Ising model on the maple-leaf lattice, with J₁, J₁′, J₁″, J₂′, J₃ and h

The infinite maple-leaf lattice consists of the integer points (x, y) with x + 3y not divisible by 7, with metric R² = x² + xy + y². Each site has a spin σ = ±1, and H = Σ J σᵢσⱼ − Σ h σᵢ, counting each pair once, with couplings labelled by symmetry class.

class | R² | example | pairs per site
1 | 1 | (1,0) to (2,0) | 1
1′ | 1 | (1,0) to (0,1) | 1
1″ | 1 | (0,1) to (1,1) | 1/2
2′ | 3 | (2,0) to (0,1) | 1
3 | 4 | (1,0) to (3,0) | 1

Bound the ground-state energy per site, E₀, for (J₁, J₁′, J₁″, J₂′, J₃, h) = (3, 2, 2, −1, −1, 8), (12, 2, 5, 5, 1, 8), (3, −1, 2, −1, 1, 1), (3, 2, 2, 1, 1, 14), (6, 5, 2, 4, 1, 1) and (5, 4, 5, 1, 1, 21).

With spatial averages M = ⟨σ⟩ and C = ⟨σᵢσⱼ⟩, the energy per site is E = J₁C₁ + J₁′C₁′ + (1/2)J₁″C₁″ + J₂′C₂′ + J₃C₃ − hM. An inequality that holds in every state of a small cluster can be averaged over all the cluster's symmetry images. That makes it a linear constraint on these moments in any configuration, periodic or not. Below, a, b, c, … are the values on a cluster's sites, in order, and brackets give the classes of their pairs. Each step adds a constraint that the last optimum violates, and minimizes E again. The steps were picked from a wider search, with the final certificate known.

For (3, 2, 2, −1, −1, 8), E = −8M + 3C₁ + 2C₁′ + C₁″ − C₂′ − C₃. Term by term, E ≥ −16 at the moments (M, C₁, C₁′, C₁″, C₂′, C₃) = (1, −1, −1, −1, 1, 1).
On the pair a (1,0), b (2,0) [in class 1], L₁ = ⟨(1−a)(1−b)⟩ = 1 − 2M + C₁ ≥ 0. It was −2 at the last optimum; now linear programming gives E ≥ −10 at (1, 1, −1, −1, 1, 1).
On (0,1), (1,1) [in class 1″], L₂ = ⟨(1−a)(1−b)⟩ = 1 − 2M + C₁″ ≥ 0. It was −2; now E ≥ −8 at (1, 1, −1, 1, 1, 1).
On (1,0), (0,1) [in class 1′], L₃ = ⟨(1−a)(1−b)⟩ = 1 − 2M + C₁′ ≥ 0. It was −2, but (0, −1, −1, −1, 1, 1) still reaches −8.
On the right triangle a (2,0), b (0,1), c (0,2) [bc in class 1; ab in 2′; ac in 3], ⟨(b+c−a)²⟩ = 3 + 2C₁ − 2C₂′ − 2C₃ ≥ 1, as the sum is odd, so L₄ = 1 + C₁ − C₂′ − C₃ ≥ 0. It was −2; now E ≥ −6 at (0, −1, −1, −1, 1, −1).
On (1,0), (2,0), (1,1) [all pairs in class 1], (a+b+c)² ≥ 1 gives L₅ = 1 + 3C₁ ≥ 0. It was −2; now E ≥ −16/3 at (1/3, −1/3, −1/3, −1/3, 1, −1/3).
The certificate is E + 16/3 = L₁ + L₂ + 2L₃ + L₄ + (1/3)L₅, in which no term is negative. From above, a search of periodic cells suggests σ = −1 only where x − y ≡ 0 mod 3 (18-site cell). Per cell 12 of 18, 12 of 18, 6 of 9, 0 of 18 and 12 of 18 pairs are antiparallel, which matches the optimum, so E₀ = −16/3.
Relative to the ordering energy (a uniformly random configuration’s energy minus this one’s), 16/3, the gap went 200%, 88%, 50%, 50%, 13%, 0, and dropping one constraint reopens it to 25% (L₁), 13% (L₂), 50% (L₃), 25% (L₄) or 13% (L₅). For general couplings the multipliers are (h − 2J₁′ − J₁″)/2 on L₁, J₁″/2 on L₂, J₁′ on L₃, −J₃ on L₄, (2J₁ + 2J₁′ + J₁″ + 2J₃ − h)/6 on L₅ and J₃ − J₂′ on (1 − C₂′). Varying J₁″ alone, the proof holds for 0 ≤ J₁″ ≤ 4. Below 0 the structure is beaten by σ = +1 everywhere, with moments (1, 1, 1, 1, 1, 1).

For (12, 2, 5, 5, 1, 8), E = −8M + 12C₁ + 2C₁′ + (5/2)C₁″ + 5C₂′ + C₃. With L₁ to L₅, E ≥ −29/2 at (0, −1/3, −1, −1, −1, −1).
On the sites of L₄, (a+b+c)² ≥ 1 gives L₆ = 1 + C₁ + C₂′ + C₃ ≥ 0. It was −4/3; now E ≥ −79/6 at (0, −1/3, −1, −1, −1, 1/3).
On (1,0), (2,0), (0,1) [ab in 1; ac in 1′; bc in 2′], (a+b+c)² ≥ 1 gives L₇ = 1 + C₁ + C₁′ + C₂′ ≥ 0. It was −4/3; now E ≥ −23/2 at (1/3, −1/3, 1/3, −1/3, −1, 1/3).
On (2,0), (0,1) [in class 2′], L₈ = ⟨(1−a)(1−b)⟩ = 1 − 2M + C₂′ ≥ 0. It was −2/3; now E ≥ −21/2 at (0, −1/3, 1/3, −1, −1, 1/3).
On (2,0), (0,1), (1,1) [ac in 1; bc in 1″; ab in 2′], (a+b+c)² ≥ 1 gives L₉ = 1 + C₁ + C₁″ + C₂′ ≥ 0. It was −4/3; now E ≥ −61/6 at (1/3, −1/3, −1/3, −1/3, −1/3, −1/3).
On the rhombus a (1,0), b (2,0), c (0,1), d (1,1) [ab, ad, bd in 1; ac in 1′; cd in 1″; bc in 2′], ⟨(a+b+c+d−1)²⟩ = 5 − 8M + 6C₁ + 2C₁′ + 2C₁″ + 2C₂′ ≥ 1, so L₁₀ = 2 − 4M + 3C₁ + C₁′ + C₁″ + C₂′ ≥ 0. It was −4/3; now E ≥ −49/6 at (1/9, −1/3, 1/9, 1/9, −7/9, 1/9).
The certificate is E + 49/6 = (5/3)L₅ + L₆ + (1/2)L₇ + L₈ + L₉ + (3/2)L₁₀. Take σ = −1 only where 2x − y ≡ 1, 3, 6, 9, 12, 15, 18, 20 mod 21 (18-site cell). Per cell 12 of 18, 8 of 18, 4 of 9, 16 of 18 and 8 of 18 pairs are antiparallel, which matches the optimum, so E₀ = −49/6.
Relative to the ordering energy, 49/6, the gap went 78%, 61%, 41%, 29%, 24%, 0, and dropping one constraint reopens it to 41% (L₅), 14% (L₆), 4.1% (L₇), 4.1% (L₈), 12% (L₉) or 24% (L₁₀). The simpler choice of σ = −1 only where 2x − y ≡ 1, 3, 4, 6, 9, 12 mod 14 (12-site cell) has moments (0, −1/3, 1/3, 1/3, −1, 1/3), so the certificate's nonzero term is L₁₀ = 2/3, and it lies (3/2)·(2/3) = 1 above the lower bound.

For (3, −1, 2, −1, 1, 1), E = −M + 3C₁ − C₁′ + C₁″ − C₂′ + C₃. With L₁ to L₁₀, E ≥ −5 at (0, −1/3, 1, −1, 1, −1).
On the sites of L₇, (a+b−c)² ≥ 1 gives L₁₁ = 1 + C₁ − C₁′ − C₂′ ≥ 0. It was −4/3; now E ≥ −11/3 at (0, −1/3, 1/3, −1, 1/3, −1).
The certificate is E + 11/3 = (1/2)L₂ + (2/3)L₅ + L₁₁ + (1/2)(1 + C₁″) + (1 + C₃). Take σ = −1 only where x − 4y ≡ 1, 2, 4, 5, 8, 11, 16, 17, 20 mod 21 (18-site cell). Per cell 12 of 18, 6 of 18, 9 of 9, 6 of 18 and 18 of 18 pairs are antiparallel, which matches the optimum, so E₀ = −11/3.
Relative to the ordering energy, 11/3, the gap went 36%, 0, and dropping one constraint reopens it to 4.5% (L₂), 23% (L₅) or 36% (L₁₁). For general couplings the multipliers are h/2 on L₂, (J₁ + 2J₁′ − J₂′)/3 on L₅, J₂′ − J₁′ on L₆, −J₁′ on L₁₁, (J₁″ − h)/2 on (1 + C₁″) and J₁′ − J₂′ + J₃ on (1 + C₃). Varying h alone, the proof holds for 0 ≤ h ≤ 2.

For (3, 2, 2, 1, 1, 14), E = −14M + 3C₁ + 2C₁′ + C₁″ + C₂′ + C₃. With L₁ to L₁₁, E ≥ −8 at (1, 1, 1, 1, 1, −1).
On (1,0), (3,0) [in class 3], L₁₂ = ⟨(1−a)(1−b)⟩ = 1 − 2M + C₃ ≥ 0. It was −2; now E ≥ −7 at (1/2, 0, 0, 0, 0, 0).
On a (0,−2), b (1,−2), c (2,−2), d (−1,−1), e (0,−1), f (1,−1), g (2,−1), k (−2,0), l (−1,0), m (1,0), o (2,0), p (−2,1), r (−1,1), s (0,1), t (1,1), u (−2,2), v (−1,2), w (0,2), add these lines, whose means follow the arrows:
  −6(a + b + c + d + e + f + g + k + l + m + o + p + r + s + t + u + v + w) → −108M
  2(ab + ae + be + cf + cg + dk + dl + fg + kl + mo + mt + ot + pr + pu + ru + sv + sw + vw) → 36C₁
  2(ad + bc + go + kp + tw + uv) + ef + el + fm + lr + ms + rs → 18C₁′
  2(bf + de + gm + lp + rv + st) → 12C₁″
  2(af + cm + ek + lu + os + rw) + bd + bg + dp + gt + pv + tv → 18C₂′
  ac + ak + co + ku + ow + uw → 6C₃
Over 2¹⁸ states the least sum is −50, so L₁₃ = 25 − 54M + 18C₁ + 9C₁′ + 6C₁″ + 9C₂′ + 3C₃ ≥ 0. It was −2; now E ≥ −62/9 at (5/9, 1/9, 1/9, 1/9, 1/9, 1/9).
The certificate is E + 62/9 = 2L₁ + (2/3)L₂ + (3/2)L₃ + (1/2)L₈ + (5/6)L₁₂ + (1/18)L₁₃. Take σ = −1 only where 2x − y ≡ 1, 6, 10, 18 mod 21 (18-site cell). Per cell 8 of 18, 8 of 18, 4 of 9, 8 of 18 and 8 of 18 pairs are antiparallel, which matches the optimum, so E₀ = −62/9.
Relative to the ordering energy, 62/9, the gap went 16%, 1.6%, 0, and dropping one constraint reopens it to 13% (L₁), 16% (L₂), 39% (L₃), 13% (L₈), 16% (L₁₂) or 1.6% (L₁₃). As C₃ = 1/9 − L₁ − (1/3)L₂ − (1/2)L₃ − (1/2)L₈ + (5/6)L₁₂ + (1/18)L₁₃, any configuration within ε of E₀ has 1/9 − ε ≤ C₃ ≤ 1/9 + ε.

For (6, 5, 2, 4, 1, 1), E = −M + 6C₁ + 5C₁′ + C₁″ + 4C₂′ + C₃. With L₁ to L₁₃, E ≥ −15/2 at (−1/6, −1/3, −1, −1, 1/3, −1).
On (1,0), (0,1), (1,1) [ac in 1; ab in 1′; bc in 1″], (a+b+c)² ≥ 1 gives L₁₄ = 1 + C₁ + C₁′ + C₁″ ≥ 0. It was −4/3; now E ≥ −19/3 at (0, −1/3, −1, 1/3, 1/3, −1).
On (1,0), (2,0), (3,0) [ab in 1; bc in 1′; ac in 3], (a+b+c)² ≥ 1 gives L₁₅ = 1 + C₁ + C₁′ + C₃ ≥ 0. It was −4/3; now E ≥ −17/3 at (0, −1/3, −1/3, −1/3, −1/3, −1/3).
On the sites of L₁₃, add:
  6(be + dl + fg + mt + pr + sv) + 3(ab + ae + cf + cg + dk + kl + mo + ot + pu + ru + sw + vw) → 72C₁
  4(ef + el + fm + lr + ms + rs) + 3(ad + bc + go + kp + tw + uv) → 42C₁′
  4(bf + de + gm + lp + rv + st) → 24C₁″
  4(bd + bg + dp + gt + pv + tv) + 3(af + cm + ek + lu + os + rw) → 42C₂′
  4(bl + dr + eg + ft + mv + ps) → 24C₃
Over 2¹⁸ states the least sum is −60, so L₁₆ = 10 + 12C₁ + 7C₁′ + 4C₁″ + 7C₂′ + 4C₃ ≥ 0. It was −4/3; now E ≥ −133/24 at (1/24, −1/3, −1/2, −1/6, −1/6, −1/6).
On the sites of L₁₃, add:
  −3(a + b + c + d + g + k + o + p + t + u + v + w) → −36M
  4(ab + ae + be + cf + cg + dk + dl + fg + kl + mo + mt + ot + pr + pu + ru + sv + sw + vw) → 72C₁
  5(ad + bc + go + kp + tw + uv) + 3(ef + el + fm + lr + ms + rs) → 48C₁′
  5(bf + de + gm + lp + rv + st) → 30C₁″
  3(bd + bg + dp + gt + pv + tv) + 2(af + cm + ek + lu + os + rw) → 30C₂′
  ac + ak + bl + co + dr + eg + ft + ku + mv + ow + ps + uw → 12C₃
Over 2¹⁸ states the least sum is −60, so L₁₇ = 10 − 6M + 12C₁ + 8C₁′ + 5C₁″ + 5C₂′ + 2C₃ ≥ 0. It was −1/4; now E ≥ −11/2 at (1/18, −1/3, −4/9, −1/9, −2/9, −2/9).
The certificate is E + 11/2 = (1/24)L₅ + (23/8)L₇ + (1/2)L₁₅ + (1/24)L₁₆ + (1/6)L₁₇. Take σ = −1 only where 8x + 3y ≡ 1, 2, 4, 6, 8, 10, 11, 17, 18, 20, 22, 24, 26, 27, 31, 33, 37, 40, 41, 43, 44, 47, 51, 53 mod 56 (48-site cell). Per cell 32 of 48, 36 of 48, 14 of 24, 28 of 48 and 28 of 48 pairs are antiparallel, and the moments are (0, −1/3, −1/2, −1/6, −1/6, −1/6), so E₀ = −11/2.
Relative to the ordering energy, 11/2, the gap went 36%, 15%, 3.0%, 0.76%, 0, and dropping one constraint reopens it to 1.0% (L₅), 64% (L₇), 9.1% (L₁₅), 1.0% (L₁₆) or 0.76% (L₁₇). The simpler choice of σ = −1 only where x − 4y ≡ 1, 2, 4, 8, 10, 11, 17, 18, 20, 24, 26, 27, 29, 34 mod 35 (30-site cell) has moments (1/15, −1/3, −3/5, −1/15, −1/15, −1/15), so the certificate's nonzero term is L₁₆ = 4/5, and it lies (1/24)·(4/5) = 1/30 above the lower bound.

For (5, 4, 5, 1, 1, 21), E = −21M + 5C₁ + 4C₁′ + (5/2)C₁″ + C₂′ + C₃. With L₁ to L₁₇, E ≥ −187/18 at (4/9, −1/9, −1/9, −1/9, 1/3, −1/9).
The certificate is E + 187/18 = (5/2)L₁ + (5/3)L₂ + 3L₃ + (1/2)L₁₀ + (5/6)L₁₂ + (1/18)L₁₃. Take σ = −1 only where 3x − 5y ≡ 1, 3, 5, 16, 18, 20, 22, 31, 32, 41 mod 42 (36-site cell). Per cell 20 of 36, 20 of 36, 10 of 18, 12 of 36 and 20 of 36 pairs are antiparallel, which matches the optimum, so E₀ = −187/18.
Relative to the ordering energy, 187/18, dropping one constraint reopens the gap to 6.4% (L₁), 22% (L₂), 42% (L₃), 2.1% (L₁₀), 5.3% (L₁₂) or 1.1% (L₁₃). As C₁′ = −1/9 − (1/2)L₁ − (1/6)L₂ + L₃ + (1/2)L₁₀ + (1/6)L₁₂ − (1/18)L₁₃, any configuration within ε of E₀ has −1/9 − ε ≤ C₁′ ≤ −1/9 + ε.

The searches whose results were kept took 2 s.